Energy bounds for the spin-½ Heisenberg chain with bonds from the substitution A → AB, B → AAAB

An infinite chain has spins Sₙ of length ½ (ħ = 1). A bond of type A adds 0.5 Sₙ·Sₙ₊₁ to H, and one of type B adds Sₙ·Sₙ₊₁. The letters are those of the infinite word that A → AB, B → AAAB generates. Bound the ground-state energy per site, e.

Bounds are rounded outwards (lower ones down, upper ones up). Gaps come from the printed bounds.

The word begins ABAAABABABABAAABABAAABAB. The letter counts transform by [[1, 3], [1, 1]], with leading eigenvalue 1 + √3, so A and B have frequencies (3 − √3)/2 and (−1 + √3)/2. Counting longer words in the substituted ones gives theirs likewise. Share each term equally among the windows of three spins that hold it. H is the sum of the windows' operators, so e is at least the mean of their lowest levels.

bonds | frequency | operator | lowest level
AA | 2 − √3 | 0.25 S₁·S₂ + 0.25 S₂·S₃ | −0.25
AB | (−1 + √3)/2 | 0.25 S₁·S₂ + 0.5 S₂·S₃ | −(3 + 2√3)/16 ≈ −0.4040
BA | (−1 + √3)/2 | 0.5 S₁·S₂ + 0.25 S₂·S₃ | −(3 + 2√3)/16 ≈ −0.4040

So e ≥ −0.3628.

On four spins equal shares give −0.3799. Shares may depend on the word, if they still add up along the chain. These optimized and rounded ones do better:

bonds | frequency | operator | lowest level
AAA | (2 − √3)/2 | 0.1 S₁·S₂ + 0.3 S₂·S₃ + 0.1 S₃·S₄ | −(5 + 2√7)/40 ≈ −0.2573
AAB | (2 − √3)/2 | 0.1 S₁·S₂ + 0.4 S₂·S₃ + 0.5 S₃·S₄ | −(5 + 2√7)/20 ≈ −0.5146
ABA | (−1 + √3)/2 | 0 | 0
BAA | (2 − √3)/2 | 0.5 S₁·S₂ + 0.4 S₂·S₃ + 0.1 S₃·S₄ | −(5 + 2√7)/20 ≈ −0.5146
BAB | (−3 + 2√3)/2 | 0.5 S₁·S₂ + 0.5 S₂·S₃ + 0.5 S₃·S₄ | −(3 + 2√3)/8 ≈ −0.8080

So e ≥ −0.3599.

On five spins equal shares give −0.3535. These optimized and rounded ones do better:

bonds | frequency | operator | lowest level
AAAB | (2 − √3)/2 | 0.05 S₁·S₂ + 0.15 S₂·S₃ + 0.1 S₃·S₄ + 0.05 S₄·S₅ | −0.1678
AABA | (2 − √3)/2 | 0.1 S₁·S₂ + 0.2 S₂·S₃ + 0.45 S₃·S₄ + 0.15 S₄·S₅ | −0.4444
ABAA | (2 − √3)/2 | 0.15 S₁·S₂ + 0.45 S₂·S₃ + 0.2 S₃·S₄ + 0.1 S₄·S₅ | −0.4444
ABAB | (−3 + 2√3)/2 | 0.15 S₁·S₂ + 0.45 S₂·S₃ + 0.1 S₃·S₄ + 0.05 S₄·S₅ | −0.3923
BAAA | (2 − √3)/2 | 0.05 S₁·S₂ + 0.1 S₂·S₃ + 0.15 S₃·S₄ + 0.05 S₄·S₅ | −0.1678
BABA | (−3 + 2√3)/2 | 0.05 S₁·S₂ + 0.1 S₂·S₃ + 0.45 S₃·S₄ + 0.15 S₄·S₅ | −0.3923

So e ≥ −0.3462.

From above, cut the chain into blocks in symmetrized ground states, so that cut bonds average to zero. For example, open blocks have ground energies −0.375 for A, −0.750 for B, −0.808 for AAA, −1.161 for AAB, −1.000 for ABA and −1.526 for BAB. Optimized cuts give e ≤ −0.324 for blocks of up to 2 spins, −0.3326 for 4, −0.3358 for 6, −0.3372 for 8, −0.3377 for 10, −0.3384 for 12 and −0.3387 for 14. With up to six, the main blocks are BAAAB (80% of the spins) and BAB (20%). After 7 substitutions A and B become blocks of 896 and 1552 spins that tile the chain with the frequencies of A and B. On them, matrix-product states of bond dimension 16 have energies of at most −305.064 and −528.811, so the mean energy over the mean length gives e ≤ −0.3406.

In the optimized lower bounds below, each window may pass to the next any operator on their common spins, which can beat the shares printed above. A gap is the distance to −0.3406, as a fraction of |e| ≈ 0.3406.

spins | words | equal shares | gap | optimized | gap | time
3 | 3 | −0.3628 | 6.5% | −0.3628 | 6.5% | 0.1 s
4 | 5 | −0.3799 | 12% | −0.3599 | 5.7% | 0.1 s
5 | 6 | −0.3535 | 3.8% | −0.3455 | 1.4% | 0.2 s
6 | 7 | −0.359 | 5.4% | −0.3451 | 1.3% | 0.3 s
7 | 8 | −0.3495 | 2.6% | −0.3422 | 0.47% | 0.9 s
8 | 10 | −0.351 | 3.1% | −0.3421 | 0.44% | 3 s

Hence −0.3421 ≤ e ≤ −0.3406. The lower bound comes from the optimized windows of eight spins in this table, by a separate certificate that is not printed.